Ising model on the trellis lattice, with J₁, J₂, J₂′, J₃, J₆ and h

The infinite trellis lattice has sites (0,0), (0,1), repeated with periods (2,0) and (1,2), with metric R² = x² + 3y². Each site has a spin σ = ±1, and H = Σ J σᵢσⱼ − Σ h σᵢ, counting each pair once, with couplings labelled by symmetry class.

class | R² | example | pairs per site
1 | 3 | (0,0) to (0,1) | 1/2
2 | 4 | (1,−1) to (0,0) | 1
2′ | 4 | (0,0) to (2,0) | 1
3 | 7 | (0,0) to (2,1) | 1
6 | 16 | (0,0) to (4,0) | 1

Bound the ground-state energy per site, E₀, for (J₁, J₂, J₂′, J₃, J₆, h) = (−20, 13, −9, 7, 12, 31), (3, 2, −1, 1, 1, 8), (3, 2, 3, −3, 3, 14), (3, −1, 2, 1, −1, 7), (−5, 4, 2, 2, −2, 12) and (5, 4, 1, −2, 1, 5).

With spatial averages M = ⟨σ⟩ and C = ⟨σᵢσⱼ⟩, the energy per site is E = (1/2)J₁C₁ + J₂C₂ + J₂′C₂′ + J₃C₃ + J₆C₆ − hM. An inequality that holds in every state of a small cluster can be averaged over all the cluster's symmetry images. That makes it a linear constraint on these moments in any configuration, periodic or not. Below, a, b, c, … are the values on a cluster's sites, in order, and brackets give the classes of their pairs. Each step adds a constraint that the last optimum violates, and minimizes E again. The steps were picked from a wider search, with the final certificate known.

For (−20, 13, −9, 7, 12, 31), E = −31M − 10C₁ + 13C₂ − 9C₂′ + 7C₃ + 12C₆. Term by term, E ≥ −82 at the moments (M, C₁, C₂, C₂′, C₃, C₆) = (1, 1, −1, 1, −1, −1).
On the pair a (1,−1), b (0,0) [in class 2], L₁ = ⟨(1−a)(1−b)⟩ = 1 − 2M + C₂ ≥ 0. It was −2 at the last optimum; now linear programming gives E ≥ −56 at (1, 1, 1, 1, −1, −1).
On (0,0), (4,0) [in class 6], L₂ = ⟨(1−a)(1−b)⟩ = 1 − 2M + C₆ ≥ 0. It was −2; now E ≥ −51 at (0, 1, −1, 1, −1, −1).
On the right triangle a (0,0), b (2,0), c (0,1) [ac in class 1; ab in 2′; bc in 3], ⟨(b+c−a)²⟩ = 3 − 2C₁ − 2C₂′ + 2C₃ ≥ 1, as the sum is odd, so L₃ = 1 − C₁ − C₂′ + C₃ ≥ 0. It was −2; now E ≥ −37 at (0, 1, −1, 1, 1, −1).
On (−2,0), (0,0), (2,0) [ab, bc in 2′; ac in 6], (a−b+c)² ≥ 1 gives L₄ = 1 − 2C₂′ + C₆ ≥ 0. It was −2; now E ≥ −35 at (0, 1, −1, 0, 0, −1).
On (1,−1), (0,0), (2,0) [ab, ac in 2; bc in 2′], (a+b+c)² ≥ 1 gives L₅ = 1 + 2C₂ + C₂′ ≥ 0. It was −1; now E ≥ −158/5 at (1/5, 1, −3/5, 1/5, 1/5, −3/5).
The certificate is E + 158/5 = (31/5)L₁ + (93/10)L₂ + 7L₃ + (27/10)L₄ + (17/5)L₅ + 3(1 − C₁), in which no term is negative. From above, a search of periodic cells suggests σ = −1 only where x ≡ 0, 2 mod 5 (10-site cell). Per cell 0 of 5, 8 of 10, 4 of 10, 4 of 10 and 8 of 10 pairs are antiparallel, which matches the optimum, so E₀ = −158/5.
Relative to the ordering energy (a uniformly random configuration’s energy minus this one’s), 158/5, the gap went 159%, 77%, 61%, 17%, 11%, 0, and dropping one constraint reopens it to 39% (L₁), 27% (L₂), 27% (L₃), 17% (L₄) or 11% (L₅). For general couplings the multipliers are (J₂ − 2J₂′ − 2J₃ − 4J₆ + 2h)/5 on L₁, (4J₂′ + 4J₃ + 8J₆ + h − 2J₂)/10 on L₂, J₃ on L₃, (2J₂ − 4J₂′ − 4J₃ + 2J₆ − h)/10 on L₄, (2J₂ + J₂′ + J₃ + 2J₆ − h)/5 on L₅ and (−J₁ − 2J₃)/2 on (1 − C₁). Varying h alone, the proof holds for 31/2 ≤ h ≤ 48. Below 31/2 the structure is beaten by σ = −1 only where 2x − 3y ≡ 0, 1, 4, 13 mod 16 (8-site cell), with moments (0, 1, −1/2, 0, 0, −1). Above 48 it is beaten by σ = +1 everywhere, with moments (1, 1, 1, 1, 1, 1).

For (3, 2, −1, 1, 1, 8), E = −8M + (3/2)C₁ + 2C₂ − C₂′ + C₃ + C₆. With L₁ to L₅, E ≥ −17/2 at (1, −1, 1, 1, −1, 1).
On (0,0), (0,1) [in class 1], L₆ = ⟨(1−a)(1−b)⟩ = 1 − 2M + C₁ ≥ 0. It was −2; now E ≥ −11/2 at (1/3, −1/3, −1/3, 1/3, −1, −1/3).
On (0,0), (2,1) [in class 3], L₇ = ⟨(1−a)(1−b)⟩ = 1 − 2M + C₃ ≥ 0. It was −2/3; now E ≥ −51/10 at (1/5, −3/5, −3/5, 1/5, −3/5, −3/5).
On (−2,0), (2,0), (0,1) [ac, bc in 3; ab in 6], (a+b+c)² ≥ 1 gives L₈ = 1 + 2C₃ + C₆ ≥ 0. It was −4/5; now E ≥ −29/6 at (1/3, −1/3, −1/3, 1/3, −1/3, −1/3).
The certificate is E + 29/6 = 2L₁ + (1/6)L₂ + (1/2)L₄ + (3/2)L₆ + (1/3)L₇ + (1/3)L₈. Take σ = −1 only where 2x − y ≡ 0, 4, 11, 15 mod 24 (12-site cell). Per cell 4 of 6, 8 of 12, 4 of 12, 8 of 12 and 8 of 12 pairs are antiparallel, which matches the optimum, so E₀ = −29/6.
Relative to the ordering energy, 29/6, the gap went 76%, 14%, 5.5%, 0, and dropping one constraint reopens it to 55% (L₁), 3.4% (L₂), 14% (L₄), 34% (L₆), 3.4% (L₇) or 5.5% (L₈). As C₂ = −1/3 + L₁ − (1/3)L₂ − (2/3)L₇ + (1/3)L₈, any configuration within ε of E₀ has −1/3 − 2ε ≤ C₂ ≤ −1/3 + ε.

For (3, 2, 3, −3, 3, 14), E = −14M + (3/2)C₁ + 2C₂ + 3C₂′ − 3C₃ + 3C₆. With L₁ to L₈, E ≥ −27/2 at (1, 1, 1, −1, 1, 1).
On (0,0), (2,0) [in class 2′], L₉ = ⟨(1−a)(1−b)⟩ = 1 − 2M + C₂′ ≥ 0. It was −2; now E ≥ −65/6 at (1/3, −1/3, −1/3, −1/3, 1, −1/3).
On the sites of L₈, (a+b−c)² ≥ 1 gives L₁₀ = 1 − 2C₃ + C₆ ≥ 0. It was −4/3; now E ≥ −53/6 at (1/3, −1/3, −1/3, −1/3, 1/3, −1/3).
The certificate is E + 53/6 = (4/3)L₁ + (3/2)L₂ + (1/3)L₅ + (3/2)L₆ + (8/3)L₉ + (3/2)L₁₀. Take σ = −1 only where 2x − y ≡ 0, 1 mod 6 (6-site cell). Per cell 2 of 3, 4 of 6, 4 of 6, 2 of 6 and 4 of 6 pairs are antiparallel, which matches the optimum, so E₀ = −53/6.
Relative to the ordering energy, 53/6, the gap went 53%, 23%, 0, and dropping one constraint reopens it to 30% (L₁), 13% (L₂), 7.5% (L₅), 19% (L₆), 53% (L₉) or 23% (L₁₀). The simpler choice of σ = +1 everywhere has moments (1, 1, 1, 1, 1, 1), so the certificate's nonzero term is L₅ = 4, and it lies (1/3)·4 = 4/3 above the lower bound.

For (3, −1, 2, 1, −1, 7), E = −7M + (3/2)C₁ − C₂ + 2C₂′ + C₃ − C₆. With L₁ to L₁₀, E ≥ −13/2 at (0, −1, 1, −1, −1, 1).
On the sites of L₅, (b+c−a)² ≥ 1 gives L₁₁ = 1 − 2C₂ + C₂′ ≥ 0. It was −2; now E ≥ −11/2 at (0, −1, 0, −1, −1, 1).
On the sites of L₃, (a+b+c)² ≥ 1 gives L₁₂ = 1 + C₁ + C₂′ + C₃ ≥ 0. It was −2; now E ≥ −31/6 at (1/3, −1/3, 1/3, −1/3, −1/3, 1).
On the rectangle a (0,0), b (2,0), c (0,1), d (2,1) [ac, bd in 1; ab, cd in 2′; ad, bc in 3], ⟨(a+b+c+d−1)²⟩ = 5 − 8M + 4C₁ + 4C₂′ + 4C₃ ≥ 1, so L₁₃ = 1 − 2M + C₁ + C₂′ + C₃ ≥ 0. It was −2/3; now E ≥ −5 at (1/2, 0, 1/2, 0, 0, 1).
The certificate is E + 5 = (5/4)L₆ + (3/4)L₇ + (5/4)L₉ + (1/2)L₁₁ + (1/4)L₁₃ + (1 − C₆). Take σ = −1 only at (0,0), (1,3), with periods (4,0), (2,4) (8-site cell). Per cell 2 of 4, 2 of 8, 4 of 8, 4 of 8 and 0 of 8 pairs are antiparallel, which matches the optimum, so E₀ = −5.
Relative to the ordering energy, 5, the gap went 30%, 10%, 3.3%, 0, and dropping one constraint reopens it to 50% (L₆), 10% (L₇), 17% (L₉), 10% (L₁₁) or 3.3% (L₁₃). For general couplings the multipliers are (J₁ − J₂ − 2J₂′ − 2J₃ + h)/4 on L₆, (2J₃ + h − J₁ − J₂ − 2J₂′)/4 on L₇, (J₂ + 2J₂′ + h − J₁ − 2J₃)/4 on L₉, −J₂/2 on L₁₁, (J₁ + J₂ + 2J₂′ + 2J₃ − h)/4 on L₁₃ and −J₆ on (1 − C₆). Varying h alone, the proof holds for 4 ≤ h ≤ 8. Below 4 the structure is beaten by σ = −1 only where 2x − y ≡ 0, 3 mod 8 (4-site cell), with moments (0, −1, 0, −1, 1, 1). Above 8 it is beaten by σ = +1 everywhere, with moments (1, 1, 1, 1, 1, 1).

For (−5, 4, 2, 2, −2, 12), E = −12M − (5/2)C₁ + 4C₂ + 2C₂′ + 2C₃ − 2C₆. With L₁ to L₁₃, E ≥ −67/6 at (1/3, 1, −1/3, −1/3, −1/3, 1).
On a (−1,−1), b (1,−1), c (−2,0), d (0,0), e (2,0) [ac, ad, bd, be in 2; ab, cd, de in 2′; ae, bc in a further class 4, with R² = 12; ce in 6], ⟨(a+2b−c+d+2e−2)²⟩ = 15 − 20M + 12C₂ + 6C₂′ − 4C₆ ≥ 1, so L₁₄ = 7 − 10M + 6C₂ + 3C₂′ − 2C₆ ≥ 0. It was −4/3; now E ≥ −21/2 at (1/2, 1, 0, 0, 0, 1).
The certificate is E + 21/2 = L₁ + 2L₇ + (1/2)L₉ + (1/2)L₁₄ + (5/2)(1 − C₁) + (1 − C₆). Take σ = −1 only at (0,0), (0,1), with periods (4,0), (2,4) (8-site cell). Per cell 0 of 4, 4 of 8, 4 of 8, 4 of 8 and 0 of 8 pairs are antiparallel, which matches the optimum, so E₀ = −21/2.
Relative to the ordering energy, 21/2, the gap went 6.3%, 0, and dropping one constraint reopens it to 6.3% (L₁), 2.7% (L₉) or 6.3% (L₁₄). Dropping just L₇ costs nothing. As C₃ = −(3/2)L₁ + L₇ − (3/4)L₉ + (1/4)L₁₄ − (1/2)(1 − C₆), any configuration within ε of E₀ has −(3/2)ε ≤ C₃ ≤ (1/2)ε.

For (5, 4, 1, −2, 1, 5), E = −5M + (5/2)C₁ + 4C₂ + C₂′ − 2C₃ + C₆. With L₁ to L₁₄, E ≥ −13/2 at (0, −1, −1, 1, 1, 1).
On the sites of L₃, (a−b+c)² ≥ 1 gives L₁₅ = 1 + C₁ − C₂′ − C₃ ≥ 0. It was −2; now E ≥ −57/10 at (1/5, −3/5, −3/5, 1/5, 1/5, −3/5).
On a (0,0), b (2,0), c (0,1), d (2,1), e (−1,2), f (1,2), g (3,2), add these lines, whose means follow the arrows:
  −(a + b + c + d) − 2(e + g) → −8M
  3(ac + bd) → 6C₁
  2(ce + cf + df + dg) → 8C₂
  −2(ab + cd) → −4C₂′
  −4(ad + bc) → −8C₃
  2eg → 2C₆
  2(ae + bg) − 2(af + bf) → 0, in a further class 5, with R² = 13
Over 2⁷ states the least sum is −12, so L₁₆ = 6 − 4M + 3C₁ + 4C₂ − 2C₂′ − 4C₃ + C₆ ≥ 0. It was −4/5; now E ≥ −11/2 at (1/4, −1/2, −1/2, 0, 1/4, −1/2).
The certificate is E + 11/2 = (1/4)L₂ + (3/2)L₅ + (7/4)L₆ + (1/2)L₁₀ + (1/4)L₁₆. Take σ = −1 only where 2x − y ≡ 0, 3, 7, 12 mod 16 (8-site cell). Per cell 4 of 4, 6 of 8, 4 of 8, 4 of 8 and 8 of 8 pairs are antiparallel, and the moments are (0, −1, −1/2, 0, 0, −1), so E₀ = −11/2.
Relative to the ordering energy, 11/2, the gap went 18%, 3.6%, 0, and dropping one constraint reopens it to 1.4% (L₂), 30% (L₅), 6.1% (L₆), 18% (L₁₀) or 3.6% (L₁₆). The simpler choice of σ = −1 only where 2x − y ≡ 0, 1 mod 6 (6-site cell) has moments (1/3, −1/3, −1/3, −1/3, 1/3, −1/3), so the certificate's nonzero term is L₁₆ = 4/3, and it lies (1/4)·(4/3) = 1/3 above the lower bound.

The searches whose results were kept took 0.5 s.